An exciton in a polarizable monolayer

The Rytova–Keldysh attraction with screening length r₀ = 10 is v = ∫₀^∞ e^(−t) dt/√(r² + 100t²). In excitonic units the relative motion in the continuum plane has H = −½∇² + V, with V = −v. Enclose E, the second level with angular momentum m = 1.

Bounds are rounded outwards (lower ones down, upper ones up), and coefficients so as to lower each tangent and raise the parabola. Gaps and percentages come from the printed numbers.

On radial functions, with measure r dr, H = −½(d²/dr² + (1/r)d/dr) + 0.5/r² + V. Near 0, v ≈ 0.1 ln(11.23/r) + 0.01r, and far out v ≈ 1/r − 100/r³. Since V ≥ −1/r, the Coulomb level with one node, n = 5/2, gives E ≥ −1²/(2·2.5²) = −2/25. V is convex in 1/r, so it lies above its tangent at r = 11, −0.01891 − 0.5669/r. Hence E ≥ −0.01891 − 0.5669²/(2·2.5²) ≥ −0.04463. V is concave in r², so it lies below the parabola −0.0601 + 0.00004043r² that touches at r = 21. Its frequency is ω = √0.00008086, so E ≤ −0.0601 + 4ω ≤ −0.0241.

Some values, each from the unrounded v:
r | r·v | V | tangent | parabola
0.5 | 0.158 | −0.316 | −1.15 | −0.0601
2 | 0.379 | −0.190 | −0.302 | −0.0599
4 | 0.538 | −0.134 | −0.161 | −0.0595
9 | 0.731 | −0.0813 | −0.0819 | −0.0568
10 | 0.755 | −0.0755 | −0.0756 | −0.0561
20 | 0.881 | −0.0441 | −0.0473 | −0.0439
30 | 0.930 | −0.0310 | −0.0378 | −0.0237
40 | 0.955 | −0.0239 | −0.0331 | 0.00459
90 | 0.989 | −0.0110 | −0.0252 | 0.267

Temple's E ≥ ⟨H⟩ − variance/(ρ − ⟨H⟩) needs a floor ρ under all but two levels of m = 1. The tangent at r = 17, with n = 7/2, gives −0.00963 − 0.6926²/(2·3.5²) ≥ −0.02921. That is used as ρ.

Lehmann's and Ritz's bounds from r (1 + αr)exp(−αr), with a geometric sequence of α chosen afresh in each row. The moments (uncertified) are Ritz's, and the variance is that of the mixture with the highest Temple bound. Gaps are relative to the binding at the best upper bound.
functions | first α | ratio | ⟨r⟩ | ⟨v⟩ | variance | lower | upper | gap/binding | seconds, given the α
2 | 0.2 | 1.5 | 18.6 | 0.0555 | 2.5e-6 | −0.03720 | −0.03686 | 0.0092 | 0.01
3 | 0.24 | 1.2 | 17.5 | 0.0583 | 7.0e-7 | −0.037093 | −0.037003 | 0.0024 | 0.01
4 | 0.2 | 1.2 | 17.4 | 0.0585 | 7.2e-7 | −0.037091 | −0.037005 | 0.0023 | 0.02
6 | 0.2 | 1.2 | 17.4 | 0.0585 | 1.4e-7 | −0.037024 | −0.037006 | 4.9e-4 | 0.02
9 | 0.2 | 1.2 | 17.4 | 0.0585 | 1.3e-8 | −0.0370085 | −0.0370068 | 4.6e-5 | 0.03
13 | 0.2 | 1.2 | 17.4 | 0.0585 | 5.6e-10 | −0.037006933 | −0.037006861 | 1.9e-6 | 0.04
18 | 0.08 | 1.3 | 17.4 | 0.0585 | 1.2e-11 | −0.0370068627 | −0.0370068611 | 4.3e-8 | 0.05

So −0.0370068627 ≤ E ≤ −0.0370068611. Half of the variance comes from r < 25 with two functions, and from r < 26 with 18. Relative to the binding energy, the earlier lower bounds fall short of the best upper one by 116% (Coulomb) and 21% (tangent). With reduced mass 0.2 and mean permittivity 1.5, the units are 0.397 nm and 2420 meV, and the binding is about 89.6 meV.

Varying r₀:
r₀ | tangent | parabola | lower | upper
3.5 | −0.0637 | −0.0291 | −0.053531 | −0.053527
7 | −0.0515 | −0.0262 | −0.042632 | −0.042629
10 | −0.04463 | −0.0241 | −0.037007 | −0.037006
14 | −0.03841 | −0.02184 | −0.031918 | −0.031915
28 | −0.02686 | −0.01675 | −0.022571 | −0.022570